Bounding an observable with 2-RDM conditions: 8 electrons in 7 orbitals of dichlorosilylene with its Cl1–Si–Cl3 angle at 180°

Dichlorosilylene (Cl₂Si, SMILES Cl[Si]Cl, with its heavy atoms numbered from the left), with its Cl1–Si–Cl3 angle set to 180°. It lies along y. Bond lengths in Å: Cl1–Si, Si–Cl3 2.05. We keep 8 electrons in 7 localized RHF/cc-pVDZ orbitals, and freeze the other 40. Filled in the mean field: 1 = σ(Si–Cl3), 2 = s(Si), 3 = px(Cl3), 4 = pz(Cl3). Empty: 5 = px(Si), 6 = pz(Si), 7 = σ*(Cl1–Si–Cl3).

H = Σ h_pq E_pq + ½ Σ (pq|rs)(E_pq E_rs − δ_qr E_ps), where E_pq = a_p†a_q + b_p†b_q, and a and b annihilate up and down electrons. Our bounds are for this finite model, defined by these rounded integrals, with h_pq = h_qp, (pq|rs) = (qp|rs) = (rs|pq) and all others zero. Repulsion integrals under 4 were replaced by their mean field. All energies are in millihartree.
h11 = −3852, h22 = −2541, h33 = −3193, h44 = −3193, h55 = −2170, h66 = −2170, h77 = −2040, h12 = −284, h17 = 288, h27 = −312, h35 = 186, h46 = 186
(11|11) = 652, (11|22) = 311, (11|33) = 476, (11|44) = 476, (11|55) = 293, (11|66) = 293, (11|77) = 352, (22|22) = 420, (22|33) = 245, (22|44) = 245, (22|55) = 367, (22|66) = 367, (22|77) = 349, (33|33) = 488, (33|44) = 437, (33|55) = 253, (33|66) = 242, (33|77) = 279, (44|44) = 488, (44|55) = 242, (44|66) = 253, (44|77) = 279, (55|55) = 350, (55|66) = 314, (55|77) = 315, (66|66) = 350, (66|77) = 315, (77|77) = 346
(12|12) = 12, (13|13) = 59, (14|14) = 59, (15|15) = 5, (16|16) = 5, (17|17) = 53, (23|23) = 7, (24|24) = 7, (25|25) = 83, (26|26) = 83, (27|27) = 47, (34|34) = 26, (35|35) = 31, (37|37) = 9, (46|46) = 31, (47|47) = 9, (56|56) = 18, (57|57) = 16, (67|67) = 16
(11|12) = 39, (11|17) = −82, (11|27) = 66, (11|35) = −40, (11|46) = −40, (22|12) = 8, (22|17) = 40, (22|35) = 37, (22|46) = 37, (33|12) = 18, (33|17) = −72, (33|27) = 47, (33|35) = −65, (33|46) = −54, (44|12) = 18, (44|17) = −72, (44|27) = 47, (44|35) = −54, (44|46) = −65, (55|12) = 4, (55|17) = 24, (55|35) = 28, (55|46) = 21, (66|12) = 4, (66|17) = 24, (66|35) = 21, (66|46) = 28, (77|12) = 11, (77|17) = 11, (77|35) = 11, (77|46) = 11
(12|27) = 20, (13|15) = −8, (13|23) = 7, (13|25) = 16, (13|37) = −12, (13|57) = 13, (14|16) = −8, (14|24) = 7, (14|26) = 16, (14|47) = −12, (14|67) = 13, (15|25) = −6, (15|37) = 5, (15|57) = 4, (16|26) = −6, (16|47) = 5, (16|67) = 4, (17|27) = −8, (17|35) = 30, (17|46) = 30, (23|25) = 22, (23|37) = 4, (24|26) = 22, (24|47) = 4, (25|37) = 7, (26|47) = 7, (27|35) = −5, (27|46) = −5, (34|36) = −6, (34|45) = −6, (34|56) = 5, (35|46) = 24, (36|56) = 4, (45|56) = 4

We want two-sided bounds on A = S1·S2, the spin correlation of σ(Si–Cl3) and s(Si), in the lowest singlet. Which conditions matter for it? The variational 2-RDM (two-electron reduced density matrix) lower bound, or bootstrap, is a semidefinite program. Its unknowns are the one- and two-body moments (expectation values), and it minimizes ⟨H⟩ under conditions that the true state meets. The moments that it finds, the minimizer, need not be those of any state. They can be taken real, and averaged over spin rotations and the changes of orbitals' signs that leave H unchanged. We start with the sum rules ⟨N⟩ = 8, ⟨E_pq N⟩ = 8⟨E_pq⟩ and ⟨S²⟩ = 0, and with ⟨O†O⟩ ≥ 0 for every O that removes two electrons (the P condition), adds two (Q) or moves one (G). To bound A, we minimize ⟨A⟩ or ⟨−A⟩ instead, with the ceiling ⟨H⟩ ≤ −15129.12, which is just above the energy of CISDT (up to three electrons moved from 2222000). We build several such CI states with the help of the exact eigenvector, and pick one with a small error. At each step we try further conditions, going on to larger ones, up to a limit, if none gains much. We shortlist them by their results, and from that list keep the cheapest that narrows the range at least three quarters as much as the best. Tables also give the gain in the energy bound.

For orbital 1, say, α1 = a1†a1, β1 = b1†b1, α1′ = 1 − α1, n1 = E11, m1 = 2 − n1, S1 is its spin, and z1, s1 and d1 project on zero, single and double occupation. A configuration lists the number of electrons in each orbital. We compare with a trial state, here the lowest singlet eigenvector, at −15129.528. Its main configurations, with their weights rounded down, are 2222000 93.8%, 2022200 1.9%, 2022020 1.9%, 2211110 0.37%, 1122200 0.28%, 1122020 0.28%. Numbers are computed in floating point unless they are called proved. Proved bounds are rounded outwards. Unproved energies and gains can be off by 1 in their last digit, as we round them so that they add up. Working uses the printed numbers, an expectation value given without working uses the unrounded moments, and a 0 may be a small number rounded.

The trial state has ⟨A⟩ = −0.00443. Adding λA to H, made Hermitian, would change its energy by λ⟨A⟩ − ½χλ² to second order, with χ = 0.00863 per hartree. So actual states with a small extra energy g can shift ⟨A⟩ by about √(2χg). P, Q and G bound the energy by −15131.694, which is g = 2.574 below the ceiling, and that suggests a range of ±0.00667. Diagonalizing H + λA for all λ shows that actual singlet states within that g shift it by −0.00919 and +0.00415 at most.

Step 1. The range is −0.01482 to 0.00097, a width of 0.01579. We always look at the end that is further from the trial state's value. Here that is the lower end, the minimizer of ⟨A⟩. We show a few of the moments, rounded, in units of 10⁻⁴. We mostly pick ones that differ a lot from the trial state's, or that A or a test below depends on.
moment | meaning | trial state | minimizer
d6 | pz(Si) doubly occupied | 244 | 371
m2 | holes in s(Si) | 894 | 1197
S1·S2 | spin correlation of σ(Si–Cl3) and s(Si) | −44 | −148
S3·S6 | spin correlation of px(Cl3) and pz(Si) | −1 | −11
S4·S6 | spin correlation of pz(Cl3) and pz(Si) | −58 | −49
E21 | an electron from σ(Si–Cl3) to s(Si) | 260 | 481
E51E52 | electrons from σ(Si–Cl3) to px(Si) and from s(Si) to px(Si) | 727 | 1273
Against the trial state, the minimizer changes the terms of H that move no electrons by +18.64. Among the others, it saves most on moving an electron from σ(Si–Cl3) to s(Si) (−7.80), then a pair from s(Si) to px(Si) (−2.85), then a pair from s(Si) to pz(Si) (−2.85).
With K = n5 + n6 + n7 electrons excited, ⟨K(K − 1)⟩/⟨K⟩ would be 1 for double excitations alone. It is 1.01 in the trial state and 1.22 in the minimizer, whose excitations come in larger bunches.

In the first two steps we search separately for broken equations ⟨[H, E_pq]⟩ = 0, and may reserve a numbered test for one of them, even if other kinds of test promise more. To find the other numbered tests, we scan thousands of simple inequalities at the minimizer, and pick a few that it breaks, favouring short ones with a large estimated gain. For contrast, we sometimes add one that it meets.

(1) An eigenstate's energy doesn't change to first order when s(Si) is rotated into σ(Si–Cl3), so ⟨[H, E12]⟩ = 0. We write out the commutator's largest terms, with the moments as plain numbers, and add the others last.
⟨[H, E12]⟩ = ⟨179 m2 − 259 E21 − 78 E61E62 − 78 E51E52 − 179 m1 + 85 m2E21 − 74 E21n6 + …⟩ = 179(0.1197) − 259(0.0481) − 78(0.1273) − 78(0.1273) − 179(0.0254) + 85(0.0418) − 74(0.0461) + 4.63 ≈ −10.67, which is impossible.

(2) The spin of pz(Cl3) can couple to pz(Si) only while that holds one electron, and S4·S6 is −¾ in a singlet and ¼ in a triplet. So S4·S6 ≥ −¾ s6.
⟨¾ s6 + S4·S6⟩ = ¾(54) + (−49) = −8.5, which is impossible. The trial state gives 0.9.

(3) W = 2 S4·S6 + S3·S6 vanishes unless pz(Si) has an unpaired electron. If only orbital 4 has one too, W ≥ −3/2, and if only 3 has, W ≥ −¾. If both have, W is ¾ in the quartet and −¾ ± ½√3 in the doublets. So, rounding down, W ≥ −(13/8) s6.
⟨(13/8) s6 + 2 S4·S6 + S3·S6⟩ = (13/8)(54) + 2(−49) + (−11) = −21.25, which is impossible. The trial state gives 11.

Erdahl's T1 condition is ⟨O†O + OO†⟩ ≥ 0 for any sum O of products of three annihilators. The three-body terms cancel. T2 is like T1, but for products of a creator followed by two annihilators. Braces limit O to some orbitals. Three sets in braces give the orbitals for each of O's three factors. Doublet or quartet limits O to that spin. We can ask that a few orbitals have a positive reduced density matrix, with only the electron numbers and spins that the other orbitals can complete. Its higher moments are new unknowns, shared with any other condition on those orbitals. The Brillouin conditions are ⟨[H, E_pq]⟩ = 0, which holds in any eigenstate.
A condition's cost is its number of Lagrange multipliers: one for an equation or inequality, and r(r + 1)/2 for each spin block with r rows, which makes 3724 for P, Q and G.
To search for good orbitals for a type of condition, we estimate the gains of many choices for the end that we look at, solve with up to three of the most promising, and list the best for that end. Other candidates may just take the orbitals of a numbered test. In all we solve with 13 conditions, and list 8.
condition | cost | energy gain | least ⟨A⟩ | greatest ⟨A⟩ | width
(1) alone | 1 | 0.000 | −0.01223 | 0.00001 | 0.01224
Brillouin conditions | 21 | 0.000 | −0.01223 | 0.00001 | 0.01224
(2) for every choice of orbitals | 42 | 0.054 | −0.01474 | 0.00097 | 0.01571
quartet T1 on {1,2,3,5,7} | 55 | 0.000 | −0.01482 | 0.00097 | 0.01579
quartet T2 on {5,6}†{3,5,6}{4,5,6} | 78 | 0.275 | −0.01442 | 0.00093 | 0.01535
T2 on {1,2,7}†{1}{2,7} | 99 | 0.027 | −0.01411 | 0.00086 | 0.01497
density matrix of {1,2,7} | 105 | 0.233 | −0.01365 | −0.00019 | 0.01346
(3) for every choice of orbitals | 210 | 0.033 | −0.01478 | 0.00097 | 0.01575
The Brillouin conditions close 0% of the energy gap, but 22% of the range. We keep (1) alone.

Step 2. We look at the lower end, the minimizer of ⟨A⟩.
moment | meaning | trial state | minimizer
m2 | holes in s(Si) | 894 | 1343
n5 | electrons in px(Si) | 567 | 837
m1m2 | holes in σ(Si–Cl3) times holes in s(Si) | 63 | 196
S1·S2 | spin correlation of σ(Si–Cl3) and s(Si) | −44 | −122
E21 | an electron from σ(Si–Cl3) to s(Si) | 260 | 430
⟨K(K − 1)⟩/⟨K⟩ is 1.20, against 1.01 in the trial state.

(4) Let T = S3 + S5 + S7, the spin of px(Cl3), px(Si) and σ*(Cl1–Si–Cl3), and X = s3 − s5 − s7. If just 3 is singly occupied, X = 1 and a spin is left over, so T² ≥ ¾. Otherwise X ≤ 0. So T² ≥ ¾X.
⟨T² − ¾X⟩ = ⟨(3/2) s5 + (3/2) s7 + 2 S3·S5 + 2 S3·S7 + 2 S5·S7⟩ = (3/2)(59) + (3/2)(34) + 2(−52) + 2(−1) + 2(−3) = 27.5, so it holds. The trial state gives 75.

(5) This tests the amplitude for moving a pair from s(Si) to σ*(Cl1–Si–Cl3) with the T2 operators u = b2†a1a7, v = b1†a2a7 and w = b7†a1a2, writing (u,v) for ⟨u†v + vu†⟩.
(u,u) = ⟨α1β2′α7 + α1′β2α7′⟩ = ⟨½ m1 − ¼ m1m2 − ¼ m1n7 + ¼ m2n7 + ⅓ S1·S2 + ⅓ S1·S7 + ⅓ S2·S7⟩ = ½(202) − ¼(196) − ¼(138) + ¼(146) + ⅓(−122) + ⅓(−12) + ⅓(−4) = 8
(v,v) = ⟨β1′α2α7 + β1α2′α7′⟩ = ⟨½ m2 − ¼ m1m2 + ¼ m1n7 − ¼ m2n7 + ⅓ S1·S2 + ⅓ S1·S7 + ⅓ S2·S7⟩ = ½(1343) − ¼(196) + ¼(138) − ¼(146) + ⅓(−122) + ⅓(−12) + ⅓(−4) = 574.5
(w,w) = ⟨α1α2β7′ + α1′α2′β7⟩ = ⟨1 − ½ m1 − ½ m2 − ½ n7 + ¼ m1m2 + ¼ m1n7 + ¼ m2n7 + ⅓ S1·S2 + ⅓ S1·S7 + ⅓ S2·S7⟩ = 10000 − ½(202) − ½(1343) − ½(125) + ¼(196) + ¼(138) + ¼(146) + ⅓(−122) + ⅓(−12) + ⅓(−4) = 9239
(u,v) = ⟨−a2†b2†b1a1⟩ = ⟨−½ E21²⟩ = −½(83) = −41.5
(u,w) = ⟨−a7†b7†b2a2⟩ = ⟨−½ E72²⟩ = −½(−883) = 441.5
(v,w) = ⟨a7†b7†b1a1⟩ = ⟨½ E71²⟩ = ½(−595) = −297.5
For O = 20u + v − w, (O,O) = 400(8) + 574.5 + 9239 + 40(−41.5) − 40(441.5) − 2(−297.5) = −5711.5, which is impossible. The trial state gives 1445.

(6) An odd number of electrons in σ(Si–Cl3), s(Si) and σ*(Cl1–Si–Cl3) leaves a net spin. With Y = m1 + m2 − n7 − 1 and T = S1 + S2 + S7, Y + 2Tz is odd, so its square is at least 1, and averaging over rotations gives 3Y² + 4T² ≥ 3.
⟨Y²⟩ = ⟨1 − m1 − m2 + 3 n7 + 2 z1 + 2 z2 + 2 d7 + 2 m1m2 − 2 m1n7 − 2 m2n7⟩ = 10000 − 202 − 1343 + 3(125) + 2(12) + 2(589) + 2(46) + 2(196) − 2(138) − 2(146) = 9948
⟨T²⟩ = ⟨¾ s1 + ¾ s2 + ¾ s7 + 2 S1·S2 + 2 S1·S7 + 2 S2·S7⟩ = ¾(177) + ¾(164) + ¾(34) + 2(−122) + 2(−12) + 2(−4) = 5.25
⟨3Y² + 4T² − 3⟩ = 3(9948) + 4(5.25) − 30000 = −135, which is impossible. The trial state gives 26.1.

T2′ extends T2 by letting each of its two squares add its own single annihilators, on any of the same orbitals, to O.
We solve with 38 conditions, and list 10. From a long list like this one we also drop some at random, but never the best of all for that end.
condition | cost | energy gain | least ⟨A⟩ | greatest ⟨A⟩ | width
(4) alone | 1 | 0.000 | −0.01223 | 0.00001 | 0.01224
(5) with any coefficients | 6 | 0.000 | −0.01206 | 0.00001 | 0.01207
Brillouin conditions | 21 | 0.000 | −0.01223 | 0.00001 | 0.01224
(6) for every choice of orbitals | 35 | 0.000 | −0.01219 | 0.00001 | 0.01220
density matrix of {1,2,7} | 105 | 0.233 | −0.01116 | −0.00111 | 0.01005
T2 on {1,2,7} | 423 | 0.136 | −0.01147 | −0.00067 | 0.01080
density matrix of {1,2,5,6} | 902 | 0.447 | −0.01059 | −0.00112 | 0.00947
T1 on {1,2,4,5,6,7} | 2695 | 0.586 | −0.01082 | −0.00062 | 0.01020
T2 on {1,2,5,7}†{1,2,5}{2,3,7} | 2874 | 0.442 | −0.01065 | −0.00076 | 0.00989
T2′ on {1,2,5,7} | 2928 | 0.241 | −0.01109 | −0.00097 | 0.01012
The Brillouin conditions close 0% of the energy gap, and 0% of the range. We keep the density matrix of {1,2,7}.

Step 3. We look at the lower end, the minimizer of ⟨A⟩.
moment | meaning | trial state | minimizer
d5 | px(Si) doubly occupied | 244 | 386
m2 | holes in s(Si) | 894 | 1329
n5 | electrons in px(Si) | 567 | 832
S1·S2 | spin correlation of σ(Si–Cl3) and s(Si) | −44 | −112
E21 | an electron from σ(Si–Cl3) to s(Si) | 260 | 426
⟨K(K − 1)⟩/⟨K⟩ is 1.21, against 1.01 in the trial state.

(7) W = 5 S3·S5 − 3 S1·S5 vanishes unless px(Si) has an unpaired electron. If only orbital 3 has one too, W ≥ −15/4, and if only 1 has, W ≥ −¾. If both have, W is ½ in the quartet and −4 or 3 in the doublets. So W ≥ −4 s5.
⟨4 s5 + 5 S3·S5 − 3 S1·S5⟩ = 4(60) + 5(−52) − 3(10) = −50, which is impossible. The trial state gives 17.7.

We solve with 22 conditions, and list 9.
condition | cost | energy gain | least ⟨A⟩ | greatest ⟨A⟩ | width
Brillouin conditions | 21 | 0.000 | −0.01116 | −0.00111 | 0.01005
density matrix of {1,3,5} | 105 | 0.011 | −0.01105 | −0.00111 | 0.00994
T2 on {5,6}†{3,4}{5,6} | 172 | 0.244 | −0.01094 | −0.00114 | 0.00980
T1 on {1,2,3,5} | 220 | 0.015 | −0.01112 | −0.00111 | 0.01001
T1 on {3,5}{4,6}{1,2,7} | 378 | 0.333 | −0.01068 | −0.00147 | 0.00921
T1 on {2,3,4,5,6} | 875 | 0.130 | −0.01089 | −0.00120 | 0.00969
density matrix of {2,5,6,7} | 902 | 0.779 | −0.00903 | −0.00152 | 0.00751
quartet T2 on {2,5,6}†{2,4,5,6,7}{3,4,5,6,7} | 1035 | 0.375 | −0.01075 | −0.00128 | 0.00947
T2 on {5,6,7}†{3,4,7}{5,6,7} | 1626 | 0.273 | −0.01084 | −0.00114 | 0.00970
We keep the density matrix of {2,5,6,7}.

Step 4. We look at the lower end, the minimizer of ⟨A⟩.
moment | meaning | trial state | minimizer
d6 | pz(Si) doubly occupied | 244 | 353
m2 | holes in s(Si) | 894 | 1254
n5 | electrons in px(Si) | 567 | 786
S1·S2 | spin correlation of σ(Si–Cl3) and s(Si) | −44 | −90
E21 | an electron from σ(Si–Cl3) to s(Si) | 260 | 397

(8) This tests the amplitude for moving an electron from pz(Cl3) to pz(Si) with the T2 operators u = b6†a4a6, v = b4†a4a6 and w = b7†a6a7.
(u,u) = ⟨α4α6β6′ + α4′α6′β6⟩ = ⟨½ n6 − d6 + ⅔ S4·S6⟩ = ½(786) − 353 + ⅔(−61) ≈ −0.7, which is already impossible
(v,v) = ⟨α4β4′α6 + α4′β4α6′⟩ = ⟨½ m4 − z4 + ⅔ S4·S6⟩ = ½(128) − 21 + ⅔(−61) ≈ 2.3
(w,w) = ⟨α6α7β7′ + α6′α7′β7⟩ = ⟨½ n7 − d7 + ⅔ S6·S7⟩ = ½(106) − 28 + ⅔(−5) ≈ 21.7
(u,v) = ⟨b6†b4α4′ − b6†b4α6⟩ = ⟨−½ E64n6 + ½ E64m4⟩ = −½(−34) + ½(−40) = −3
(u,w) = ⟨a7†b6†b7a4⟩ = ⟨⅙ E64n7 + ⅓ E74E67⟩ = ⅙(−22) + ⅓(−1) = −4
(v,w) = ⟨a4†b7†b4a7⟩ = ⟨−⅔ S4·S7⟩ = −⅔(3) = −2
For O = 5u + 3v + w, (O,O) = 25(−0.7) + 9(2.3) + 21.7 + 30(−3) + 10(−4) + 6(−2) ≈ −117, which is impossible. The trial state gives 39.

(9) This tests the amplitude for moving two electrons from px(Cl3) and px(Si) to σ(Si–Cl3) and σ*(Cl1–Si–Cl3) with the T1 operators u = a1a2a7, v = a2a3a5 and w = a2a4a6.
(u,u) = ⟨α1α2α7 + α1′α2′α7′⟩ = ⟨½ n7 + ¼ m1m2 − ¼ m1n7 − ¼ m2n7 + ⅓ S1·S2 + ⅓ S1·S7 + ⅓ S2·S7⟩ = 0
(v,v) = ⟨α2α3α5 + α2′α3′α5′⟩ = ⟨½ n5 + ¼ m2m3 − ¼ m2n5 − ¼ m3n5 + ⅓ S2·S3 + ⅓ S2·S5 + ⅓ S3·S5⟩ = 29
(w,w) = ⟨α2α4α6 + α2′α4′α6′⟩ = ⟨½ n6 + ¼ m2m4 − ¼ m2n6 − ¼ m4n6 + ⅓ S2·S4 + ⅓ S2·S6 + ⅓ S4·S6⟩ = 29
(u,v) = ⟨−a1†a7†a5a3⟩ = ⟨−⅙ E13E75 + ⅙ E73E15⟩ = −3
(u,w) = ⟨−a1†a7†a6a4⟩ = ⟨−⅙ E14E76 + ⅙ E74E16⟩ = −3
(v,w) = ⟨a4†a6†a5a3⟩ = ⟨⅙ E43E65 − ⅙ E63E45⟩ = 0
For O = 12u + v + w, (O,O) = 144(0) + 29 + 29 + 24(−3) + 24(−3) + 2(0) = −86, which is impossible. The trial state gives 146.

We solve with 31 conditions, and list 10.
condition | cost | energy gain | least ⟨A⟩ | greatest ⟨A⟩ | width
(9) with any coefficients | 6 | 0.006 | −0.00900 | −0.00152 | 0.00748
Brillouin conditions | 21 | 0.000 | −0.00902 | −0.00152 | 0.00750
T2 on {4,6,7}†{6}{4,7} | 99 | 0.000 | −0.00903 | −0.00152 | 0.00751
T1 on {2}{1,3,4}{5,6,7} | 216 | 0.006 | −0.00900 | −0.00152 | 0.00748
T2 on {3,5}†{3,5}{2,5,7} | 308 | 0.002 | −0.00903 | −0.00152 | 0.00751
density matrices of {1,2,4,6} and {3,4,5,6} | 1804 | 0.335 | −0.00842 | −0.00179 | 0.00663
T2 on {3,4,5,6}†{3,5,6,7}{4,5,6,7} | 5098 | 0.043 | −0.00895 | −0.00155 | 0.00740
quartet T2 on {1,2,3,4,5,6,7}†{2,4,5,6,7}{3,4,5,6,7} | 5565 | 0.255 | −0.00848 | −0.00174 | 0.00674
all of T1 | 6958 | 0.461 | −0.00847 | −0.00199 | 0.00648
quartet T2 | 10878 | 0.736 | −0.00770 | −0.00225 | 0.00545
We keep quartet T2.

In one more step we solve with 20 conditions, but the one that we would keep narrows the range by only 1%. We stop without it.

For comparison, we add whole conditions to P, Q and G in place of ours.
condition | cost | energy gap | width | width with the Brillouin conditions too
all of T1 | 6958 | 0.962 | 0.01103 | 0.00818
all of T2′ | 74781 | 0.033 | 0.00558 | 0.00382

For the conditions that we kept, the Lagrange multipliers write A and −A as constants plus terms with nonnegative expectation values (sum-of-squares certificates, too long to print). Rounding them and the trial state, checking in exact arithmetic and rounding the result outwards proves −0.00770 ≤ ⟨A⟩ ≤ −0.00224.